LiBe⁶⁺ at a bond length of 0.2: a moment bootstrap for the energy, and which identities to add

An electron moves around two fixed nuclei on the z axis: A, of charge 4, at z = −0.1, and B, of charge 3, at z = 0.1. Its distances are a from A and b from B. E is the ground-state energy. In atomic units, without the constant Coulomb energy between A and B,
  H = −∇²/2 + V, with V = −4/a − 3/b.
A large variational calculation gives E ≈ −19.8344 (computed), and the continuum starts at 0. The task is to prove a lower bound without a basis set.

The configurations are |a − b| ≤ 0.2 ≤ a + b. Let c = (a² + b² − 0.04)/(2ab), the cosine of the angle between the directions to A and B. The lowest state is unique and has no nodes, so it is a function of a and b. With Δ = ∇²,
  |∇a|² = 1, |∇b|² = 1, ∇a·∇b = c, Δa = 2/a, Δb = 2/b.

Let ψ be the lowest state, ⟨X⟩ the mean of X with weight |ψ|², and g = ∇ ln ψ. For any function f, ⟨f(H − E)⟩ = 0, which after integrating by parts reads
  ⟨f|g|²/2 + f(V − E) − Δf/4⟩ = 0.
For any vector field Y, integrating by parts gives
  ⟨Y·g + div Y/2⟩ = 0,
where div(h∇v) = ∇h·∇v + hΔv. Here Y and ∇f must stay bounded near the charges, have no jumps, and grow at most like a power, so that no boundary term is left. The bootstrap keeps a few of these identities, forgets that they come from a wave function, and allows any probability distribution of the configuration and of g that satisfies them. The bound is the lowest energy of any allowed distribution. An identity that this distribution already satisfies can't improve it alone. One that it violates may not either, if other distributions tie with it. To prove a bound, add the identities with multipliers, so that f and Y become sums. Completing the square in g gives
  ⟨f(V − E) − Δf/4 + div Y/2 − |Y|²/(2f)⟩ ≤ 0, provided that f ≥ 0.
So if the function in these brackets is nowhere negative with E₀ in place of E, then (E − E₀)⟨f⟩ ≥ 0, and E ≥ E₀. “Proved” means that this was verified rigorously for all configurations by Bernstein subdivision. Proved bounds are rounded down, and the gaps and their percentages come from the bounds and E as printed. Limits are for ε → 0⁺, and a vanishing probability can still add to a mean that is large there. The distributions are rounded, so they meet even the kept identities only to within about 3% of their terms.

Each round scans a list of 28 simple identities for single additions, taking each f with its matching Y. It also looks for groups, by adding all the identities up to some degree and, if they gain, dropping the least useful in turn. It sets aside additions that gain too little, are numerically doubtful, or would bring more than 6 new identities or 17 in all. Of the rest it keeps the one with the largest estimate of ln(old gap/new gap)/(n + 1), even if another has a better bound. Here n is the number of identities added, and the gap is to the computed E. Any other additions shown are picked afterwards, and only if their bounds are worse and don't nearly tie. The tests on the distributions also come afterwards, and play no part in the choice.

Start with (1), (2) and (3):
  (1) f = 1: ⟨|g|²⟩/2 − 4⟨1/a⟩ − 3⟨1/b⟩ − E = 0.
  (2) Y = ∇a: ⟨∇a·g⟩ + ⟨1/a⟩ = 0.
  (3) Y = ∇b: ⟨∇b·g⟩ + ⟨1/b⟩ = 0.
With f = 1 and Y = 4∇a + 3∇b, E ≥ −24.5 is proved, which leaves a gap of 4.7 to the computed E.
The allowed distribution with the lowest energy is about this one (computed), which no wave function has:
  probability 1 at a = 0.5, b = 0.7 (on the axis, on the side of A), with g = −4∇a − 3∇b
  probability 5.6ε at a = 0.2 + ε, b = ε (at B), with g = −4∇a − 3∇b
  probability 5ε at a = ε, b = 0.2 + ε (at A), with g = −4∇a − 3∇b

Round 1. Some of the candidate identities, tested on this distribution with E = −24.5:
  (4) f = b: ⟨b|g|²⟩/2 − ⟨1/b⟩/2 − 3 − 4⟨b/a⟩ − E⟨b⟩ = 0.
    Here the left side is 17.2 − 3.5 − 3.0 − 9.6 + 17.2 ≈ 18.3.
  (5) Y = b∇a: ⟨b∇a·g⟩ + ⟨b/a⟩ + ⟨c⟩/2 = 0.
    Here the left side is −4.90 + 2.40 + 0.50 ≈ −2.00.
  (6) Y = b∇b: ⟨b∇b·g⟩ + 3/2 = 0.
    Here the left side is −4.90 + 1.50 ≈ −3.40.
  (7) Y = a∇a: ⟨a∇a·g⟩ + 3/2 = 0.
    Here the left side is −3.50 + 1.50 ≈ −2.00.
  (8) f = a: ⟨a|g|²⟩/2 − ⟨1/a⟩/2 − 4 − 3⟨a/b⟩ − E⟨a⟩ = 0.
    Here the left side is 12.3 − 3.5 − 4.0 − 5.5 + 12.3 ≈ 11.6.
  (9) Y = a∇b: ⟨a∇b·g⟩ + ⟨a/b⟩ + ⟨c⟩/2 = 0.
    Here the left side is −3.50 + 1.83 + 0.50 ≈ −1.17.
  (10) f = a²: ⟨a²|g|²⟩/2 − 3/2 − 3⟨a²/b⟩ − 4⟨a⟩ − E⟨a²⟩ = 0.
    Here the left side is 6.13 − 1.50 − 1.74 − 2.00 + 6.13 ≈ 7.02.
  (11) Y = a²∇a: ⟨a²∇a·g⟩ + 2⟨a⟩ = 0.
    Here the left side is −1.75 + 1.00 ≈ −0.75.
  (12) Y = a²∇b: ⟨a²∇b·g⟩ + ⟨a²/b⟩ + ⟨ac⟩ = 0.
    Here the left side is −1.75 + 0.58 + 0.50 ≈ −0.67.
Adding identities to those kept so far would give (computed):
  (4), (5), (6) and (7): E ≥ −20.4
  (7), (8) and (9): E ≥ −22.8
  (10), (11) and (12): E ≥ −23.3
Keep (4), (5), (6) and (7). Leaving one of them out would give, for example (computed):
  (4), (5) and (7) alone: E ≥ −20.8
  (4), (5) and (6) alone: E ≥ −22.8
With f = 1 + 0.4b and Y = (2.52 − 2.8a + 9b)∇a + (3.64 − 3.8b)∇b, E ≥ −20.43 is proved, which leaves a gap of 0.60.
The allowed distribution with the lowest energy is about this one (computed), which no wave function has:
  probability 0.52 at a = 0.264, b = 0.146 (on the side of B), with g = −2.92∇a − 2.91∇b
  probability 0.29 at a = 0.175, b = 0.236 (on the side of A), with g = −3.8∇a − 2.51∇b
  probability 0.19 at a = 0.46, b = 0.66 (on the axis, on the side of A), with g = −5.67∇a − 0.9∇b
  probability 1.2ε at a = ε, b = 0.2 + ε (at A), with g = −4∇a − 2.67∇b

Round 2. Some of the candidate identities, tested on this distribution with E = −20.43:
  (8) as above.
    Here the left side is 4.62 − 2.62 − 4.00 − 3.86 + 5.63 ≈ −0.23.
  (9) as above.
    Here the left side is −1.47 + 1.29 + 0.35 ≈ 0.17.
  (10) as above.
    Here the left side is 1.52 − 1.50 − 1.04 − 1.10 + 1.74 ≈ −0.38.
  (11) as above.
    Here the left side is −0.486 + 0.551 ≈ 0.065.
  (12) as above.
    Here the left side is −0.481 + 0.347 + 0.207 ≈ 0.073.
  (13) f = a³: ⟨a³|g|²⟩/2 − 3⟨a⟩ − 3⟨a³/b⟩ − 4⟨a²⟩ − E⟨a³⟩ = 0.
    Here the left side is 0.559 − 0.826 − 0.300 − 0.341 + 0.605 ≈ −0.303.
  (14) Y = a³∇a: ⟨a³∇a·g⟩ + 5⟨a²⟩/2 = 0.
    Here the left side is −0.176 + 0.213 ≈ 0.037.
  (15) Y = a³∇b: ⟨a³∇b·g⟩ + ⟨a³/b⟩ + 3⟨a²c⟩/2 = 0.
    Here the left side is −0.175 + 0.100 + 0.104 ≈ 0.029.
  (16) f = b²: ⟨b²|g|²⟩/2 − 3/2 − 4⟨b²/a⟩ − 3⟨b⟩ − E⟨b²⟩ = 0.
    Here the left side is 2.20 − 1.50 − 1.45 − 0.81 + 2.25 ≈ 0.69.
Adding identities to those kept so far would give (computed):
  (8) and (9): E ≥ −20.29
  (10), (11) and (12): E ≥ −20.39
  (13), (14) and (15): E ≥ −20.41
  (9) and (16): E ≥ −19.98
Keep (9) and (16). Leaving one of them out would give, for example (computed):
  (9) alone: E ≥ −20.30
  (16) alone: E ≥ −20.31
With f = 1 + 0.2b + 0.35b² and Y = (3.019 − 2.74a + 6.2b)∇a + (2.69 + 2.5a − 2.4b)∇b, E ≥ −19.981 is proved, which leaves a gap of 0.15.
The allowed distribution with the lowest energy is about this one (computed), which no wave function has:
  probability 0.39 at a = 0.115, b = 0.207 (on the side of A), with g = −3.77∇a − 2.35∇b
  probability 0.29 at a = 0.321, b = 0.453 (on the side of A), with g = −4.26∇a − 2.07∇b
  probability 0.2 at a = 0.25, b = 0.096 (on the side of B), with g = −2.86∇a − 3.02∇b
  probability 0.12 at a = 0.64, b = 0.44 (on the axis, on the side of B), with g = −3.46∇a − 2.8∇b

Round 3. Some of the candidate identities, tested on this distribution with E = −19.981:
  (8) as above.
    Here the left side is 4.60 − 2.64 − 4.00 − 3.35 + 5.29 ≈ −0.10.
  (11) as above.
    Here the left side is −0.576 + 0.529 ≈ −0.047.
  (17) Y = b²∇a: ⟨b²∇a·g⟩ + ⟨b²/a⟩ + ⟨bc⟩ = 0.
    Here the left side is −0.598 + 0.374 + 0.214 ≈ −0.010.
  (12) as above.
    Here the left side is −0.567 + 0.333 + 0.211 ≈ −0.023.
Adding identities to those kept so far would give (computed):
  (8): E ≥ −19.964
  (11): E ≥ −19.952
  (17): E ≥ −19.970
  (12): E ≥ −19.970
Keep (11). With f = 1 + 0.34b + 0.2b² and Y = (3.303 − 2.7a + 5.3b − 1.2a²)∇a + (2.465 + 3.8a − 2b)∇b, E ≥ −19.955 is proved, which leaves a gap of 0.12.
One more round was tried, but did not end in a better proved bound.

With 10 identities, the gap is 2.6% of the first one, and 0.61% of the binding energy.